A three-state model of the dipole moment μ_z of silanol, bounded by hand

Silanol, H₄OSi, has the SMILES O[SiH3], whose order numbers its heavy atoms. The conformer taken has these (x, y, z) in Å and their images under x → −x: O1 (0, −0.06, −1.27), Si2 (0, −0.16, 0.38), H on O1 (0, 0.81, −1.67), H on Si2 (−1.21, −0.90, 0.81), H on Si2 (0, 1.21, 0.95). Take the Coulomb Hamiltonian Ĥ of 8 electrons (18 more are frozen) in 7 orbitals: 2a″² 9a′² 10a′² 3a″² of Hartree–Fock (RHF) in cc-pVDZ, and the span of their 3 most occupied MP2 natural virtuals. A is the dipole moment μ_z, Σqz over all charges q, about the centre of nuclear charge (in D).

Keep only the RHF determinant Φ and the normalized parts 2a″ 9a′ → 4a″ 12a′ of ĤΦ and 3a″ → 4a″ of AΦ. In that order, rounding defines a finite model. With rows separated by semicolons, the energy above Φ's, in 0.01 Eh, is
H = [0, 14, 0; 14, 216, −11; 0, −11, 101],
and A = 0.231 + 0.1B, with
B = [0, 0, 20; 0, 6, 0; 20, 0, 41].
Enclose ⟨B⟩ in the lowest eigenvector ψ of H, whose eigenvalue is E₀. Bounds are rounded outwards.

The bounds on s² and 2sΔ, and the second proof's energy U, are rounded up before they are used. Widths and the percentage come from the printed numbers.

Without its first row and column, H has Gershgorin discs that start at 216 − 11 = 205 and 101 − 11 = 90. By interlacing, its second eigenvalue is at least β = 90. The discs of B give −20 ≤ B ≤ 61. A trial vector with mean energy U and variance σ² is within an angle of ψ whose sine s obeys s² ≤ σ²/(σ² + (β − U)²). If B has mean b and variance Δ² in it, splitting ψ along and across it gives b − 2sΔ − s²(b + 20) ≤ ⟨B⟩ ≤ b + 2sΔ + s²(61 − b).

Φ itself has U = b = 0, σ² = 14² = 196 and Δ² = 20² = 400. So s² ≤ 196/(196 + 90²) ≈ 0.0237, 2sΔ ≤ 6.16, and ⟨B⟩ lies in [−7, 8].

First-order perturbation theory gives (1, −14/216, 0/101), and 20 times that rounds to v = (20, −1, 0). Then v·v = 401, Hv = (−14, 64, 11) and Bv = (0, −6, 400), so U = −344/401 ≈ −0.8579, σ² = 4413/401 − U² ≈ 10.269, b = 6/401 ≈ 0.015 and Δ² = 160036/401 − b² ≈ 399.1. So s² ≤ 10.269/(10.269 + 90.858²) ≈ 0.00125, 2sΔ ≤ 1.42, and ⟨B⟩ lies in [−1.5, 1.6].

Correcting each entry but the first by its residual over H_ii − U gives (20, −1 − 63.1/216.9, −11/101.9), and 5 times that rounds to v = (100, −6, −1). Then v·v = 10037, Hv = (−84, 115, −35) and Bv = (−20, −36, 1959), so U = −9055/10037 ≈ −0.90216, σ² = 21506/10037 − U² ≈ 1.3288, b = −3743/10037 ≈ −0.373 and Δ² = 3839377/10037 − b² ≈ 382.4. So s² ≤ 1.3288/(1.3288 + 90.902²) ≈ 0.000161, 2sΔ ≤ 0.497, and ⟨B⟩ lies in [−0.9, 0.2].

Correcting each entry but the first by its residual over H_ii − U gives (100, −6 − 109.6/216.9, −1 + 35.9/101.9), and 5 times that rounds to v = (500, −33, −3). Then v·v = 251098, Hv = (−462, −95, 60) and Bv = (−60, −198, 9877), so U = −228045/251098 ≈ −0.9081912, σ² = 226069/251098 − U² ≈ 0.075510, b = −53097/251098 ≈ −0.211 and Δ² = 97597933/251098 − b² ≈ 388.6. So s² ≤ 0.075510/(0.075510 + 90.908²) ≈ 9.14×10⁻⁶, 2sΔ ≤ 0.120, and ⟨B⟩ lies in [−0.34, −0.09].

A second proof needs no gap. If H + λB − L is positive, its mean in ψ gives λ⟨B⟩ ≥ L − E₀ ≥ L − U, with U = −0.90819 from the last v. Each L is just under the lowest eigenvalue of H + λB, found numerically, at the best of 12 round λ of each sign. For λ = 0.01 and L = −0.91149 that matrix is [0.91149, 14, 0.2; 14, 216.97149, −11; 0.2, −11, 102.32149]. Eliminating from the last row up, exactly but shown rounded, leaves [0.911099, 14.021501; 14.021501, 215.788943], and finally 0.911099 − 14.021501²/215.788943 ≈ 1×10⁻⁵. All pivots are positive, so ⟨B⟩ ≥ (−0.91149 + 0.90819)/0.01 = −0.33.

For λ = −0.01 and L = −0.90645 that matrix is [0.90645, 14, −0.2; 14, 216.84645, −11; −0.2, −11, 101.49645]. Eliminating from the last row up, exactly but shown rounded, leaves [0.906056, 13.978324; 13.978324, 215.65429], and finally 0.906056 − 13.978324²/215.65429 ≈ 6×10⁻⁶. All pivots are positive, so ⟨B⟩ ≤ (−0.90645 + 0.90819)/(−0.01) = −0.174.

The second proof's interval is 1.6 times narrower than the first proof's best. Together they put ⟨B⟩ in [−0.33, −0.174], and this model's ⟨A⟩ in [0.198, 0.2136] D. Diagonalization (uncertified) gives E₀ = −0.90858, a second eigenvalue of 100.0 against β = 90, and ⟨B⟩ = −0.252, of whose size the width is 62%. With all ¹A′ states of these orbitals, ⟨A⟩ would be 0.17; the bounds cover neither the truncation nor the rounding.